Contact wells on a network of wires

(a) A network has the vertices A, B, C, D, wires of lengths AB = 2, AC = 2, BD = 2 and CD = 2, and one infinite lead at A and one infinite lead at B. A continuous ψ on it has the energy ∫ψ′² − Σgᵢψ(i)², with g = (−3, 1/2, 1/2, 3/2) at the vertices. Enclose the lowest energy E₀.
(b) As in (a), with g = (−3, 2, 1/2, 3/2).
(c) As in (a), with g = (−3, 3, 1/2, 3/2).

Bounds are rounded outwards (lower ones down, upper ones up). Gaps and percentages come from the rounded numbers as printed.

(a) At fixed values v on the wells, the least ∫(ψ′² + κ²ψ²) is κv·Mv. A stretch of length L adds coth κL to M's diagonal at both ends and −1/sinh κL between them, and a half-line adds 1. So E₀ ≥ −κ² exactly when κM − diag g ≥ 0, and as no off-diagonal entry is positive it is enough that κ(Mv)ᵢ ≥ gᵢvᵢ for one positive v. Rational e^κ makes M rational.

κ = ln 3 gives (coth, 1/sinh) = (41/40, 9/40) for L = 2. With v = (1, 1, 1, 1),
  (13/5) ln 3 ≥ −3, as (Mv)₁ = 61/20 − 9/40 − 9/40 = 13/5
  (13/5) ln 3 ≥ 1/2, as (Mv)₂ = −9/40 + 61/20 − 9/40 = 13/5
  (8/5) ln 3 ≥ 1/2, as (Mv)₃ = −9/40 + 41/20 − 9/40 = 8/5
  (8/5) ln 3 ≥ 3/2, as (Mv)₄ = −9/40 − 9/40 + 41/20 = 8/5
so E₀ ≥ −ln²3 > −1.207.

κ = ln(11/5) gives (coth, 1/sinh) = (7633/7008, 3025/7008) for L = 2. With v = (1, 2, 3, 8),
  (2383/2336) ln(11/5) ≥ −3, as (Mv)₁ = 11137/3504 − 3025/3504 − 3025/2336 = 2383/2336
  (17323/7008) ln(11/5) ≥ 1, as (Mv)₂ = −3025/7008 + 11137/1752 − 3025/876 = 17323/7008
  (6191/2336) ln(11/5) ≥ 3/2, as (Mv)₃ = −3025/7008 + 7633/1168 − 3025/876 = 6191/2336
  (107003/7008) ln(11/5) ≥ 12, as (Mv)₄ = −3025/3504 − 3025/2336 + 7633/438 = 107003/7008
so E₀ ≥ −ln²(11/5) > −0.622.

κ = ln 2 gives (coth, 1/sinh) = (17/15, 8/15) for L = 2. Then v = (0, 0, 1, 2) has Mv = (−8/15, −16/15, 6/5, 4), and κv·Mv = (6/5 + 8) ln 2 < 1/2 + 6 = Σgv². So E₀ ≤ −ln²2 < −0.480.

So −0.622 ≤ E₀ ≤ −0.480, a gap of 25% of |E₀|. Numerically (uncertified) E₀ ≈ −0.5773. On the same scale the lower bounds −1.207 and −0.622 miss it by 109% and 7.7%, and the upper by 17%.

(b) κ = ln 3 gives (coth, 1/sinh) = (41/40, 9/40) for L = 2. With v = (1, 1, 1, 1),
  (13/5) ln 3 ≥ −3, as (Mv)₁ = 61/20 − 9/40 − 9/40 = 13/5
  (13/5) ln 3 ≥ 2, as (Mv)₂ = −9/40 + 61/20 − 9/40 = 13/5
  (8/5) ln 3 ≥ 1/2, as (Mv)₃ = −9/40 + 41/20 − 9/40 = 8/5
  (8/5) ln 3 ≥ 3/2, as (Mv)₄ = −9/40 − 9/40 + 41/20 = 8/5
so E₀ ≥ −ln²3 > −1.207.

κ = ln(7/3) gives (coth, 1/sinh) = (1241/1160, 441/1160) for L = 2. With v = (1, 4, 2, 7),
  (249/290) ln(7/3) ≥ −3, as (Mv)₁ = 1821/580 − 441/290 − 441/580 = 249/290
  (276/29) ln(7/3) ≥ 8, as (Mv)₂ = −441/1160 + 1821/145 − 3087/1160 = 276/29
  (359/290) ln(7/3) ≥ 1, as (Mv)₃ = −441/1160 + 1241/290 − 3087/1160 = 359/290
  (1841/145) ln(7/3) ≥ 21/2, as (Mv)₄ = −441/290 − 441/580 + 8687/580 = 1841/145
so E₀ ≥ −ln²(7/3) > −0.718.

κ = ln(9/4) gives (coth, 1/sinh) = (6817/6305, 2592/6305) for L = 2. Then v = (0, 2, 1, 3) has Mv = (−7776/6305, 32102/6305, 5858/6305, 33126/6305), and κv·Mv = (64204/6305 + 5858/6305 + 99378/6305) ln(9/4) < 8 + 1/2 + 27/2 = Σgv². So E₀ ≤ −ln²(9/4) < −0.657.

So −0.718 ≤ E₀ ≤ −0.657, a gap of 9.0% of |E₀|. Numerically (uncertified) E₀ ≈ −0.6815. On the same scale the lower bounds −1.207 and −0.718 miss it by 77% and 5.4%, and the upper by 3.6%.

(c) κ = ln(7/2) gives (coth, 1/sinh) = (2417/2385, 392/2385) for L = 2. With v = (1, 1, 1, 1),
  (143/53) ln(7/2) ≥ −3, as (Mv)₁ = 7219/2385 − 392/2385 − 392/2385 = 143/53
  (143/53) ln(7/2) ≥ 3, as (Mv)₂ = −392/2385 + 7219/2385 − 392/2385 = 143/53
  (90/53) ln(7/2) ≥ 1/2, as (Mv)₃ = −392/2385 + 4834/2385 − 392/2385 = 90/53
  (90/53) ln(7/2) ≥ 3/2, as (Mv)₄ = −392/2385 − 392/2385 + 4834/2385 = 90/53
so E₀ ≥ −ln²(7/2) > −1.570.

κ = ln 3 gives (coth, 1/sinh) = (41/40, 9/40) for L = 2. With v = (1, 3, 1, 2),
  (43/20) ln 3 ≥ −3, as (Mv)₁ = 61/20 − 27/40 − 9/40 = 43/20
  (339/40) ln 3 ≥ 9, as (Mv)₂ = −9/40 + 183/20 − 9/20 = 339/40
  (11/8) ln 3 ≥ 1/2, as (Mv)₃ = −9/40 + 41/20 − 9/20 = 11/8
  (16/5) ln 3 ≥ 3, as (Mv)₄ = −27/40 − 9/40 + 41/10 = 16/5
so E₀ ≥ −ln²3 > −1.207.

κ = ln(11/4) gives (coth, 1/sinh) = (14897/14385, 3872/14385) for L = 2. Then v = (0, 2, 0, 1) has Mv = (−7744/14385, 28162/4795, −3872/14385, 210/137), and κv·Mv = (56324/4795 + 210/137) ln(11/4) < 12 + 3/2 = Σgv². So E₀ ≤ −ln²(11/4) < −1.023.

So −1.207 ≤ E₀ ≤ −1.023, a gap of 18% of |E₀|. Numerically (uncertified) E₀ ≈ −1.0477. On the same scale the lower bounds −1.570 and −1.207 miss it by 50% and 15%, and the upper by 2.4%.